Anticommuting sets for a compass model on a pentagon

Each site has a spin ½ with Pauli matrices X, Y, Z, and a string is a product of these. Enclose the lowest eigenvalue E₀ of
  (a) H = X₁X₂ + 2Y₁Y₅ + 2Z₂Z₃ + 2X₃X₄ + Z₄Z₅
  (b) H = −3X₁X₂ − Z₁Z₅ − 3Z₂Z₃ − X₃X₄ − 2Y₄Y₅

Bounds are rounded outwards (lower ones down, upper ones up). Percentages come from the rounded numbers as printed.

(a) Giving each term its own lowest eigenvalue, E₀ ≥ −8. These terms anticommute:
  X₁X₂ with Y₁Y₅, Z₂Z₃
  Y₁Y₅ with Z₄Z₅
  Z₂Z₃ with X₃X₄
  X₃X₄ with Z₄Z₅
A sum Σ aP of mutually anticommuting strings squares to Σ a², so it is at least −√(Σ a²). Splitting the terms into such groups,
  2Z₂Z₃ + 2X₃X₄ ≥ −√(4 + 4) = −2√2
  Z₄Z₅ + 2Y₁Y₅ ≥ −√(1 + 4) = −√5
  X₁X₂ ≥ −1
and E₀ ≥ −1 − 2√2 − √5 ≥ −6.0645.

Putting a = ⟨P⟩ gives Σ⟨P⟩² ≤ 1 on any such set. These inequalities can be added with weights, even where the sets overlap. The weighted sets
  2 × {Z₂Z₃, X₃X₄}
  1 × {X₁X₂, Y₁Y₅}
  1 × {Y₁Y₅, Z₄Z₅}
add up to ⟨X₁X₂⟩² + 2⟨Y₁Y₅⟩² + 2⟨Z₂Z₃⟩² + 2⟨X₃X₄⟩² + ⟨Z₄Z₅⟩² ≤ 4. By Cauchy–Schwarz, with each squared coupling divided by its coefficient in that sum,
  ⟨H⟩² ≤ 4·(1 + 4/2 + 4/2 + 4/2 + 1) = 32,
so E₀ ≥ −4√2 ≥ −5.6569.

For an upper bound, take these blocks side by side (unnormalized, with Z = 1 on ↑):
  3|↑↑⟩ + 5|↑↓⟩ − 3|↓↑⟩ + 5|↓↓⟩ on sites 1 and 5, with ⟨X₁⟩ = 8/17, ⟨Z₅⟩ = −8/17, ⟨Y₁Y₅⟩ = −15/17
  2|↑↑↓⟩ − 5|↑↓↑⟩ − 2|↓↑↓⟩ + |↓↓↑⟩ on sites 2, 3 and 4, with ⟨X₂⟩ = −9/17, ⟨Z₄⟩ = 9/17, ⟨Z₂Z₃⟩ = ⟨X₃X₄⟩ = −12/17
A term's mean is the product of its parts' means in the blocks. This gives ⟨H⟩ = (8/17)·(−9/17) + 2·(−15/17) + 2·(−12/17) + 2·(−12/17) + (9/17)·(−8/17) = −1470/289 ≤ −5.0865.

Hence −5.6569 ≤ E₀ ≤ −5.0865, a gap of 11% of the trial energy's depth below the spectrum's mean (at 0). Numerically (uncertified) E₀ ≈ −5.1775, so the lower bound has 84% of the slack.

(b) Term by term, E₀ ≥ −10. These terms anticommute:
  X₁X₂ with Z₁Z₅, Z₂Z₃
  Z₁Z₅ with Y₄Y₅
  Z₂Z₃ with X₃X₄
  X₃X₄ with Y₄Y₅
Grouping the terms,
  −3X₁X₂ − 3Z₂Z₃ ≥ −√(9 + 9) = −3√2
  −Z₁Z₅ − 2Y₄Y₅ ≥ −√(1 + 4) = −√5
  −X₃X₄ ≥ −1
and E₀ ≥ −1 − 3√2 − √5 ≥ −7.4788.

The weighted sets
  3 × {X₁X₂, Z₂Z₃}
  1 × {X₃X₄, Y₄Y₅}
  1 × {Z₁Z₅, Y₄Y₅}
add up to 3⟨X₁X₂⟩² + ⟨Z₁Z₅⟩² + 3⟨Z₂Z₃⟩² + ⟨X₃X₄⟩² + 2⟨Y₄Y₅⟩² ≤ 5. By Cauchy–Schwarz,
  ⟨H⟩² ≤ 5·(9/3 + 1 + 9/3 + 1 + 4/2) = 50,
so E₀ ≥ −5√2 ≥ −7.0711.

For an upper bound, take these blocks side by side:
  5|↑↑↑⟩ − |↑↑↓⟩ + 2|↓↓↑⟩ − 2|↓↓↓⟩ on sites 1, 2 and 3, with ⟨Z₁⟩ = 9/17, ⟨X₃⟩ = −9/17, ⟨X₁X₂⟩ = ⟨Z₂Z₃⟩ = 12/17
  5|↑↑⟩ − 3|↑↓⟩ − 5|↓↑⟩ − 3|↓↓⟩ on sites 4 and 5, with ⟨X₄⟩ = −8/17, ⟨Z₅⟩ = 8/17, ⟨Y₄Y₅⟩ = 15/17
This gives ⟨H⟩ = −3·(12/17) − (9/17)·(8/17) − 3·(12/17) − (−9/17)·(−8/17) − 2·(15/17) = −1878/289 ≤ −6.4982.

Hence −7.0711 ≤ E₀ ≤ −6.4982, a gap of 8.8% of the trial energy's depth below the spectrum's mean (at 0). Numerically E₀ ≈ −6.5634, so the lower bound has 89% of the slack.